A donor in a prolate valley

The masses along x, y and z are 1, 1 and 20. In effective atomic units H = ½p_x² + ½p_y² + 0.025p_z² − 1/r. Enclose E, the third level with L_z = m = 1 and even parity under z → −z, in the 3D continuum.

Bounds are rounded outwards (lower ones down, upper ones up). Gaps and percentages come from the printed numbers.

Lowering every inverse mass to 0.05 leaves a Coulomb level with n = 4, so E ≥ −1/(2·0.05·4²) ≥ −0.62500.

To prove E ≥ ε, show that H − ε has at most two negative eigenvalues. For a share t of the kinetic energy, write H − ε = [t(p² + λ²)/2 − 1/r] + W. The bracket is diagonal in the Sturmians, which are Coulomb functions with the common exponent λ and ⟨1/r⟩ = 1. Its entries are tλn − 1, with n = radial nodes + ℓ + 1, so only the first few are negative. W is a sum of squares ‖Xψ‖². Projecting each Xψ on a few Sturmians can only lower it, and leaves a finite matrix (Bazley–Fox).

Take t = 0.05, λ = 2.9 and ε = −0.21026, so that W = 0.475(p_x² + p_y²) + 0.00001. Drop the last term, which is positive. Let c₁ to c₉ be ψ's coefficients on (nℓ) = 2p, 3p, 4p, 4f, 5p, 5f, 6p, 6f, 6h. The bracket is nonnegative on all others, and on these it gives
  −0.71c₁² − 0.565c₂² − 0.42c₃² − 0.42c₄² − 0.275c₅² − 0.275c₆² − 0.13c₇² − 0.13c₈² − 0.13c₉².
Projected on n ≤ 5, the term in p_x² + p_y² adds
  2.181(c₁ + (9/19)c₂ − (2√10/95)c₃ + 0.3727c₄ − (√5/19)c₅ + (4√30/133)c₆ − (√35/95)c₇ + 0.06989c₈)²
  + 2.610(c₂ + (√10/6)c₃ − (√15/126)c₄ − (√5/9)c₅ + (4√30/63)c₆ − (√35/45)c₇ + (4√15/105)c₈)²
  + 2.755(c₃ − (√6/42)c₄ + (4√2/15)c₅ − (2√3/105)c₆ − (√14/15)c₇ + (4√6/35)c₈)²
  + 2.440(c₄ + (5√2/62)c₆ − (7/62)c₈ + (5√14/31)c₉)²
  + 2.057(c₅ − (√6/28)c₆ + (2√7/7)c₇ − (3√3/28)c₈)²
  + 0.9522(c₆ + (√2/3)c₈ − (√7/15)c₉)²
  + 0.6888(c₇)²
  + 0.6888(c₈)²
  + 0.6888(c₉)².
The sum has the diagonal 1.47, 2.53, 3.07, 2.33, 2.37, 1.10, 1.96, 1.16, 1.48. Eliminating c₉ down to c₁ gives the pivots 1.48, 1.11, 1.70, 0.796, 1.14, 0.654, 0.929, 0.112, −4.04. With only one negative pivot, E ≥ −0.21026.

Now every square is projected on n ≤ N + 1 and ℓ ≤ max ℓ + 1. The upper bound is Rayleigh–Ritz's on n ≤ N, with its own λ, and both are checked in interval arithmetic.
N | max ℓ | functions | λ | t | lower | upper | gap/binding | seconds, given λ
4 | 3 | 4 | 2.9 | 0.05 | −0.22 | −0.051 | 2.1 | 0.08
6 | 5 | 9 | 2.5 | 0.045 | −0.141 | −0.061 | 0.99 | 0.08
8 | 7 | 16 | 2 | 0.049 | −0.109 | −0.067 | 0.52 | 0.08
11 | 10 | 30 | 1.5 | 0.049 | −0.094 | −0.0757 | 0.23 | 0.08
15 | 11 | 54 | 2 | 0.042 | −0.0858 | −0.0784 | 0.091 | 0.09
21 | 13 | 98 | 2 | 0.041 | −0.0826 | −0.0797 | 0.036 | 0.07
29 | 16 | 168 | 1.5 | 0.049 | −0.08151 | −0.08036 | 0.014 | 0.2
41 | 20 | 310 | 1.5 | 0.049 | −0.081005 | −0.08081 | 0.0024 | 0.4
57 | 25 | 572 | 2 | 0.04 | −0.080922 | −0.080909 | 1.6e-4 | 1
The binding energy obeys 0.080909 ≤ −E ≤ 0.080922, and relative gaps use its lower end. The earlier lower bounds fall short of the best upper one by 672% (heaviest mass) and 160% (the worked projection).

At N = 41 and ε = −0.081005, W = 0.4755(p_x² + p_y²) + 0.0005p_z² + 0.02588. Without the term in p_x² + p_y², the bound is −0.64; without p_z², the bound is −0.08151.

Keeping only the lowest angular momenta, at N = 41 and the same λ, with t searched afresh:
max ℓ | its weight in ψ at N = 57 (uncertified) | lower | upper
1 | 0.2021 | none found | −0.0385
3 | 0.3492 | none found | −0.0544
5 | 0.2455 | none found | −0.0661
7 | 0.1142 | none found | −0.0724
9 | 0.0504 | −0.093 | −0.0762

The best Ritz function's moments (uncertified) are ⟨1/r⟩ ≈ 0.162, ⟨x² + y²⟩ ≈ 50.5, ⟨z²⟩ ≈ 17.2, ⟨p_x² + p_y²⟩ ≈ 0.113 and ⟨p_z²⟩ ≈ 0.972.

Other levels, bounded the same way:
sector | level | lower | upper | level − E ≥ | ≤
m = 0, even in z | 1 | −1.051166 | −1.051143 | −0.970257 | −0.970221
m = 0, odd in z | 1 | −0.512649 | −0.512641 | −0.431740 | −0.431719
m = 1, odd in z | 1 | −0.135505 | −0.135503 | −0.054596 | −0.054581
m = 1, even in z | 1 | −0.184272 | −0.184270 | −0.103363 | −0.103348

Varying the mass along z:
mass along z | binding at least | at most
6 | 0.057755 | 0.057756
14 | 0.072566 | 0.072570
20 | 0.080909 | 0.080922
28 | 0.08922 | 0.08939